Casimir bounds for spins 1/2 and 2 on a polyhedron of 10 triangles and 2 quadrilaterals

Sites 1, 2, 3, 4, 6, 7, 8 have spin s = 2; sites 5, 9 have spin s = 1/2. H = Σ J Sᵢ·Sⱼ over 19 bonds:
J = 2 on 3–5, 3–9, 5–7, 7–9
J = 1 on 1–2, 1–5, 2–9, 4–5, 4–9, 5–6, 5–9, 6–8, 8–9
J = −1 on 1–3, 2–3, 3–4, 4–7, 6–7, 7–8
Bound E₀, the lowest of its 312,500 energies, by splitting H into solvable pieces.

Bounds are rounded outwards (lower ones down, upper ones up). Gaps, the slack and its shares come from the printed numbers.

If H is a sum of pieces, E₀ is at least the sum of their lowest eigenvalues. S(A) sums the spins on the sites A, so S(A)² = Σ s(s+1) + 2Σ Sᵢ·Sⱼ. Two such spins of sizes a and b, coupled to c (written a ⊗ b → c), have S(A)·S(B) = [c(c+1) − a(a+1) − b(b+1)]/2. Images are under the 4 symmetries generated by (1 2)(5 9)(6 8) and (1 6)(2 8)(3 7).

Minimizing each bond, E₀ ≥ −2×2×(2 + 1) − 6×2×2 − 6×(1/2)×(2 + 1) − 4×2×(1/2)×(2 + 1) − (1/2)×(1/2 + 1) = −57.75. That would need S₅·S(1,3,4,6,7,9) = −5×1.5 − 0.75 = −8.25, below its minimum −5.75.

A star is a site with some of its neighbours. A linear program shares the couplings among stars:
  0.5 S₅·S(1,3,4,6,7,9) ≥ −0.5×(1/2)×(21/2 + 1) = −2.875; likewise S₉·S(2,3,4,5,7,8)
  0.5 S₅·S(3,4,7) ≥ −0.5×(1/2)×(6 + 1) = −1.75; likewise S₉·S(3,4,7)
  0.5 S₁·S(2,5) ≥ −0.5×2×(5/2 + 1) = −3.5; likewise S₂·S(1,9), S₆·S(5,8) and S₈·S(6,9)
  S₅·S(3,7) ≥ −(1/2)×(4 + 1) = −2.5; likewise S₉·S(3,7)
  −S₁·S₃ ≥ −2×2 = −4; likewise S₂·S₃, S₆·S₇ and S₇·S₈
  −S₃·S₄ ≥ −2×2 = −4; likewise S₄·S₇
Pairs in several pieces get their full J: 2×0.5 = 1 on 1–2, 1–5, 4–5, 5–9; 1 + 2×0.5 = 2 on 3–5 (and pairs equivalent by symmetry). So E₀ ≥ −2×2.875 − 2×1.75 − 4×3.5 − 2×2.5 − 4×4 − 2×4 = −52.25. Triangles and tetrahedra such as S(3,4,5,9)² gain nothing. Bicliques such as S(1,9)·S(2,3,5) gain nothing.

S(A)², S(B)² and S(A)·S(B) commute, so mixed pieces are solvable too, bonded or not:
  (3/7) S₅·S(1,3,4,6,7) + (1/84) S(1,3,4,6,7)² is least at 1/2 ⊗ 9 → 17/2: (3/7)×(−5) + (1/84)×90 = −15/14 [2 images]
  −(5/84) S(1,2)·S(3,4,7) + (5/84) S(1,2)² − (11/84) S(3,4,7)² is least at 3 ⊗ 6 → 9: −(5/84)×18 + (5/84)×12 − (11/84)×42 = −41/7 [2 images]
  −(2/3) S₄·S(3,5,7,9) + (1/6) S(3,5,7,9)² is least at 2 ⊗ 4 → 6: −(2/3)×8 + (1/6)×20 = −2
  (4/7) S₅·S(1,3,4,7) + (1/56) S(1,3,4,7)² is least at 1/2 ⊗ 8 → 15/2: (4/7)×(−9/2) + (1/56)×72 = −9/7 [4 images]
  (2/21) S(5,9)·S(3,4,7) + (1/3) S(5,9)² is least at 1 ⊗ 6 → 5: (2/21)×(−7) + (1/3)×2 = 0
  −S₃·S(1,2) + (37/84) S(1,2)² is least at 2 ⊗ 2 → 4: −4 + (37/84)×6 = −19/14 [2 images]
  −(1/42) S₁·S₆ ≥ −(1/42)×2×2 = −2/21; likewise S₂·S₈
Pairs in several pieces get their full J: 37/42 + 5/42 = 1 on 1–2; 1/28 + 1/42 − 5/84 − 1 = −1 on 1–3; 1/28 + 1/42 − 5/84 = 0 on 1–4, 1–7; 4/7 + 3/7 = 1 on 1–5; 1/42 − 1/42 = 0 on 1–6; 4×1/28 + 2×1/42 − 2×11/42 − 2/3 = −1 on 3–4; 2×4/7 + 3/7 + 1/3 + 2/21 = 2 on 3–5; 1/3 + 4×1/28 + 2×1/42 − 2×11/42 = 0 on 3–7; 2×4/7 + 3/7 + 2/21 − 2/3 = 1 on 4–5; 2/3 + 1/3 = 1 on 5–9 (and pairs equivalent by symmetry). Subtract the squares' s(s+1) terms, 1×(3/4) + (41/21)×6 = 349/28. So E₀ ≥ −2×15/14 − 2×41/7 − 2 − 4×9/7 − 2×19/14 − 2×2/21 − 349/28 = −3055/84.

Any state's mean energy bounds E₀ from above. A collinear state with 5, 9 down frustrates 1–2, 5–9, 6–8 and gives −6×4 − 4×2 − 6×1 + 0.25 + 2×4 = −29.75. In a coupled state Sᵢ acts as gᵢS(A) (projection theorem), with g = 1 at first. Joining A to B adds the energy K times the product S(A)·S(B), where K = Σ J gᵢgⱼ over the bonds between them:
  Align S(3,4,7) to 6: g = 1/3, inner bonds −2×1×4 = −8.
  Align S(5,9) to 1: g = 1/2, inner bonds 1×0.25 = 0.25.
  S₁ with S₂, 2 ⊗ 2 → 2: product (6 − 6 − 6)/2 = −3, K = 1, energy −3; g scales by 1/2 and 1/2.
  S₆ with S₈, 2 ⊗ 2 → 2: product (6 − 6 − 6)/2 = −3, K = 1, energy −3; g scales by 1/2 and 1/2.
  S(1,2) with S(3,4,7), 2 ⊗ 6 → 8: product (72 − 6 − 42)/2 = 12, K = −2×1×(1/3)×(1/2) = −1/3, energy −4; g scales by (6 + 12)/72 = 1/4 and 3/4.
  S(1,2,3,4,7) with S(6,8), 8 ⊗ 2 → 10: product (110 − 72 − 6)/2 = 16, K = −2×1×(1/4)×(1/2) = −0.25, energy −4; g scales by (72 + 16)/110 = 4/5 and 1/5.
  S(1,2,3,4,6,7,8) with S(5,9), 10 ⊗ 1 → 9: product (90 − 110 − 2)/2 = −11, K = 4×1×(1/10)×(1/2) + 4×2×(1/5)×(1/2) + 2×1×(1/5)×(1/2) = 1.2, energy −13.2.
So E₀ ≤ −8 + 0.25 − 2×3 − 2×4 − 13.2 = −34.95, with S = 9.

method | certified E₀ | relative gap to −35.603
19 bonds | ≥ −57.750 | 62%
+ 193 stars | ≥ −52.250 | 47%
+ 15 triangles and tetrahedra | ≥ −52.250 | 47%
+ 35 bicliques | ≥ −52.250 | 47%
14 pieces as above | ≥ −36.370 | 2.2%
SDP, ⟨O†O⟩ ≥ 0 for O linear in the spins (13 moments, <0.1 s) | ≥ −56.306 | 58%
SDP, O quadratic (183 moments, 0.1 s) | ≥ −35.819 | 0.61%
collinear | ≤ −29.750 | 16%
coupled | ≤ −34.950 | 1.8%
matrix-product state (41 multiplets kept, S = 9, 0.8 s) | ≤ −35.603 | 0

Uncertified ⟨Sᵢ·Sⱼ⟩, averaged over images, in the matrix-product state (coupled state in brackets): −3.01 (−3.00) on 1–2, 1.97 (2.00) on 1–3, −0.70 (−0.55) on 1–5, 3.99 (4.00) on 3–4, −1.13 (−1.10) on 3–5, −1.04 (−1.10) on 4–5, 0.22 (0.25) on 5–9. The last split's slack, −35.603 + 36.37 = 0.767, divides among its pieces by how far their means in that state (from unrounded correlations) exceed their minima:
piece | mean | minimum | share with images
(4/7) S₅·S(1,3,4,7) + (1/56) S(1,3,4,7)² | −1.220 | −9/7 | 34%
−(2/3) S₄·S(3,5,7,9) + (1/6) S(3,5,7,9)² | −1.783 | −2 | 28%
−S₃·S(1,2) + (37/84) S(1,2)² | −1.310 | −19/14 | 12%
−(1/42) S₁·S₆ | −0.049 | −2/21 | 12%
(3/7) S₅·S(1,3,4,6,7) + (1/84) S(1,3,4,6,7)² | −1.042 | −15/14 | 8%
−(5/84) S(1,2)·S(3,4,7) + (5/84) S(1,2)² − (11/84) S(3,4,7)² | −5.845 | −41/7 | 3%
(2/21) S(5,9)·S(3,4,7) + (1/3) S(5,9)² | 0.016 | 0 | 2%
Rounding makes the shares total 99%.